Three-spin clusters in a Heisenberg magnet on the infinite Shastry–Sutherland lattice

Site i has spin sᵢ and spin vector Sᵢ (ħ = 1), for which its name also stands. Letters name the sites of a cell, subscripts give the cell's coordinates, and H is the sum of h over all translations. Enclose the ground-state energy per cell, e₀, for
  (a) h = −a₀₀·b₀₀ − c₀₀·d₀₀ − a₀₀·c₀₀ − b₀₀·d₀₀ − a₁₀·b₀₀ − c₁₀·d₀₀ − a₀₁·c₀₀ − b₀₁·d₀₀ + 2a₀₀·d₀₀ + 2b₀₁·c₁₀, with all spins 1/2
  (b) h = a₀₀·b₀₀ + c₀₀·d₀₀ + a₀₀·c₀₀ + b₀₀·d₀₀ + a₁₀·b₀₀ + c₁₀·d₀₀ + a₀₁·c₀₀ + b₀₁·d₀₀ + 2a₀₀·d₀₀ + 2b₀₁·c₁₀, with all spins 1/2
  (c) h = a₀₀·b₀₀ + c₀₀·d₀₀ + a₀₀·c₀₀ + b₀₀·d₀₀ + a₁₀·b₀₀ + c₁₀·d₀₀ + a₀₁·c₀₀ + b₀₁·d₀₀ + 4a₀₀·d₀₀ + 4b₀₁·c₁₀, with all spins 1/2
  (d) h = a₀₀·b₀₀ + c₀₀·d₀₀ + a₀₀·c₀₀ + b₀₀·d₀₀ + a₁₀·b₀₀ + c₁₀·d₀₀ + a₀₁·c₀₀ + b₀₁·d₀₀ + 5a₀₀·d₀₀ + 5b₀₁·c₁₀, with all spins 1/2

(a) Giving each term its own lowest eigenvalue, e₀ ≥ −5. On the doublets of three spins ½, the swaps 2Sᵢ·Sⱼ + ½ act as reflections in mirrors 60° apart. So a cluster with couplings u, v, w has the levels −(u + v + w)/4 ± R/2, with R² = u² + v² + w² − uv − uw − vw, and a quartet at (u + v + w)/4. Translates of a term count as the same term. Split h into these parts:
  −a₀₀·b₀₀ + a₀₀·d₀₀ − b₀₀·d₀₀ has R² = 1 + 1 + 1 + 1 − 1 + 1 = 4, minimum −3/4
  −a₀₀·c₀₀ + a₀₀·d₀₀ − c₀₀·d₀₀ has R² = 4, minimum −3/4
  c₁₀·b₀₁ − c₁₀·a₁₁ − b₀₁·a₁₁ has R² = 1 + 1 + 1 + 1 + 1 − 1 = 4, minimum −3/4
  −d₀₀·c₁₀ − d₀₀·b₀₁ + c₁₀·b₀₁ has R² = 1 + 1 + 1 − 1 + 1 + 1 = 4, minimum −3/4
The shared terms add up: 1 + 1 = 2 for a₀₀·d₀₀, b₀₁·c₁₀. So e₀ ≥ −3.

For an upper bound, take the state, repeated in every cell, with
  the singlets a₀₀·d₀₀ = c₁₀·b₀₁ = −3/4
A bond between separate factors of the state gives ⟨Sᵢᶻ⟩⟨Sⱼᶻ⟩. This gives ⟨h⟩ = 2·(−3/4) + 2·(−3/4) = −3. The bounds meet, so e₀ = −3.

(b) Term by term, e₀ ≥ −9. Split h into these parts:
  a₀₀·b₀₀ + a₀₀·d₀₀ + b₀₀·d₀₀ has R² = 1 + 1 + 1 − 1 − 1 − 1 = 0, minimum −3/4
  a₀₀·c₀₀ + a₀₀·d₀₀ + c₀₀·d₀₀ has R² = 0, minimum −3/4
  c₁₀·b₀₁ + c₁₀·a₁₁ + b₀₁·a₁₁ has R² = 0, minimum −3/4
  d₀₀·c₁₀ + d₀₀·b₀₁ + c₁₀·b₀₁ has R² = 0, minimum −3/4
Here 1 + 1 = 2 for a₀₀·d₀₀, b₀₁·c₁₀. So e₀ ≥ −3.

For an upper bound, take the state, repeated in every cell, with
  the singlets a₀₀·d₀₀ = c₁₀·b₀₁ = −3/4
This gives ⟨h⟩ = 2·(−3/4) + 2·(−3/4) = −3. The bounds meet, so e₀ = −3.

(c) Term by term, e₀ ≥ −12. Split h into these parts:
  2a₀₀·d₀₀ ≥ −3/2
  2b₀₁·c₁₀ ≥ −3/2
  a₀₀·b₀₀ + a₀₀·d₀₀ + b₀₀·d₀₀ has R² = 0, minimum −3/4
  a₀₀·c₀₀ + a₀₀·d₀₀ + c₀₀·d₀₀ has R² = 0, minimum −3/4
  c₁₀·b₀₁ + c₁₀·a₁₁ + b₀₁·a₁₁ has R² = 0, minimum −3/4
  d₀₀·c₁₀ + d₀₀·b₀₁ + c₁₀·b₀₁ has R² = 0, minimum −3/4
Here 2 + 1 + 1 = 4 for a₀₀·d₀₀, b₀₁·c₁₀. So e₀ ≥ −6.

For an upper bound, take the state, repeated in every cell, with
  the singlets a₀₀·d₀₀ = c₁₀·b₀₁ = −3/4
This gives ⟨h⟩ = 4·(−3/4) + 4·(−3/4) = −6. The bounds meet, so e₀ = −6.

(d) Term by term, e₀ ≥ −27/2. Split h into these parts:
  3a₀₀·d₀₀ ≥ −9/4
  3b₀₁·c₁₀ ≥ −9/4
  a₀₀·b₀₀ + a₀₀·d₀₀ + b₀₀·d₀₀ has R² = 0, minimum −3/4
  a₀₀·c₀₀ + a₀₀·d₀₀ + c₀₀·d₀₀ has R² = 0, minimum −3/4
  c₁₀·b₀₁ + c₁₀·a₁₁ + b₀₁·a₁₁ has R² = 0, minimum −3/4
  d₀₀·c₁₀ + d₀₀·b₀₁ + c₁₀·b₀₁ has R² = 0, minimum −3/4
Here 3 + 1 + 1 = 5 for a₀₀·d₀₀, b₀₁·c₁₀. So e₀ ≥ −15/2 = −7.5.

For an upper bound, take the state, repeated in every cell, with
  the singlets a₀₀·d₀₀ = c₁₀·b₀₁ = −3/4
This gives ⟨h⟩ = 5·(−3/4) + 5·(−3/4) = −15/2 = −7.5. The bounds meet, so e₀ = −15/2 = −7.5.